Young-diagram inequalities for an SU(4) strip with two sites, one triangle and one square per cell

For each n ∈ ℤ, the sites aₙ and bₙ have four states (colours), P swaps two sites, and

H = Σₙ [P(aₙ, bₙ) + P(aₙ, bₙ₊₁) + P(bₙ, aₙ₊₁) + P(aₙ, aₙ₊₂)].

Bound the ground-state energy per cell, e, in exact rationals.

Bounds are rounded outwards (lower ones down, upper ones up), but values after ≈ are rounded to the nearest. The gap and percentages come from the printed bounds.

Averaged over n, let x = ⟨P(aₙ, bₙ)⟩, y = ⟨P(aₙ, bₙ₊₁) + P(bₙ, aₙ₊₁)⟩/2 and z = ⟨P(aₙ, aₙ₊₂)⟩, so that e = x + 2y + z. A block here is two groups of sites, with one coupling inside each and one between them. The sum P(A) of all swaps in a group equals Σ(column − row) over the boxes of its Young diagram, which has at most four rows and is written by row lengths. The swaps across are P(A; B) = P(A ∪ B) − P(A) − P(B), and α⊗β → γ gives the diagrams of A, B and A ∪ B. A block's lowest level, averaged over its images under the lattice's symmetries, is a linear inequality on the means, and a linear program combines these.

Single bonds give x ≥ −1, y ≥ −1 and z ≥ −1, so e ≥ −1 − 2 − 1 = −4. Such blocks of three or four gain nothing in x, y and z alone.

Blocks of five sites:
- P(b₁, b₂, b₃, a₄; a₂) is least for [211]⊗[1] → [2111], at −5 + 2 = −3, so x + 2y + z ≥ −3 (the last optimum had −4).
Then e = (x + 2y + z) ≥ −3. An optimal point is x = −3/4, y = −3/4, z = −3/4.

Blocks of up to six sites:
- P(a₁, b₂, b₃, b₄, a₅; a₃) is least for [221]⊗[1] → [2211], at −5 + 2 = −3, tied with [311]⊗[1] → [3111], so x + 2y + 2z ≥ −3 (was −15/4).
- 2P(a₁, a₃; b₂) − P(a₁, a₃) is least for [11]⊗[1] → [111], at 2(−3 + 1) − (−1) = −3, tied with [2]⊗[1] → [21], so 4y − z ≥ −3.
Then e = (2/5)x + (3/5)(x + 2y + 2z) + (1/5)(4y − z) ≥ −2/5 − 9/5 − 3/5 = −14/5 = −2.8. An optimal point is x = −1, y = −4/5, z = −1/5.

Bring in the uncoupled p = ⟨P(aₙ, aₙ₊₁)⟩, which must cancel in the end:
- P(a₁, b₂, b₃, a₄; a₂, a₃) is least for [211]⊗[2] → [2211], at −5 + 2 − 1 = −4, tied with [22]⊗[11] → [2211], [22]⊗[2] → [222] and [31]⊗[11] → [3111], so x + y + z + p ≥ −2.
- 3P(a₁, a₂, a₃; b₂) − P(a₁, a₂, a₃) is least for [111]⊗[1] → [1111], at 3(−6 + 3) − (−3) = −6, tied with [21]⊗[1] → [211] and [3]⊗[1] → [31], so 3x + 6y − z − 2p ≥ −6.
Then e = (9/19)(x + 2y + 2z) + (4/19)(x + y + z + p) + (2/19)(3x + 6y − z − 2p) + (1/19)(4y − z) ≥ −27/19 − 8/19 − 12/19 − 3/19 = −50/19 ≈ −2.6316. An optimal point is x = −11/19, y = −16/19, z = −7/19, p = −4/19.

All two-group blocks of up to six among nine consecutive sites (ordered a₁, b₁, a₂, …), with 13 unknowns, give e ≥ −21/8 = −2.625 from 5 inequalities, a separate certificate that is not printed. The uncoupled p was picked with hindsight, by trying subsets of the means in this program's certificate.

From above, take products of antisymmetrized blocks. A swap is −1 inside one, and between blocks its mean is the chance of equal colours. Periods of 1, 2, 3 and 4 cells were searched.
- Single sites, repeated every three cells: give colour 1 to a₁, colour 2 to b₁, b₂, b₃, colour 3 to a₂ and colour 4 to a₃. Then x = 0, y = 0 and z = 0, so e ≤ 0.
- Pairs, repeated every four cells: antisymmetrize a₁b₂ in colours {1, 2}, b₁a₂ in colours {3, 4}, a₃b₄ in colours {3, 4} and b₃a₄ in colours {1, 2}. Then x = 0, y = (−4×1 + 4×0)/8 = −1/2 and z = 0, so e ≤ −1.
- Up to four sites, repeated every two cells: antisymmetrize a₁b₁a₂b₂ in a singlet. Then x = −1, y = (−2×1 + 2×1/4)/4 = −3/8 and z = 1/4, so e ≤ −3/2 = −1.5.

Numerically, weighted clusters of 8 sites certify e ≥ −2.911 (1 s), and a matrix-product state of bond dimension 32 certifies e ≤ −2.043 (8 s). The gap between the rational bounds −21/8 (from all two-group blocks) and −3/2 is 1.13, about 37% of the best upper bound's depth below the infinite-temperature energy of 1.

The matrix-product state has x = −0.617, y = −0.591, z = −0.245 and p = 0.191 (uncertified).

With coupling J on the z bonds, e = x + 2y + Jz. Leaving out the uncoupled pairs, the inequalities above give:

J | optimal x, y, z | e ≥
0 to 2 | −1, −4/5, −1/5 | −13/5 − (1/5)J
2 to 4 | −1, 0, −1 | −1 − J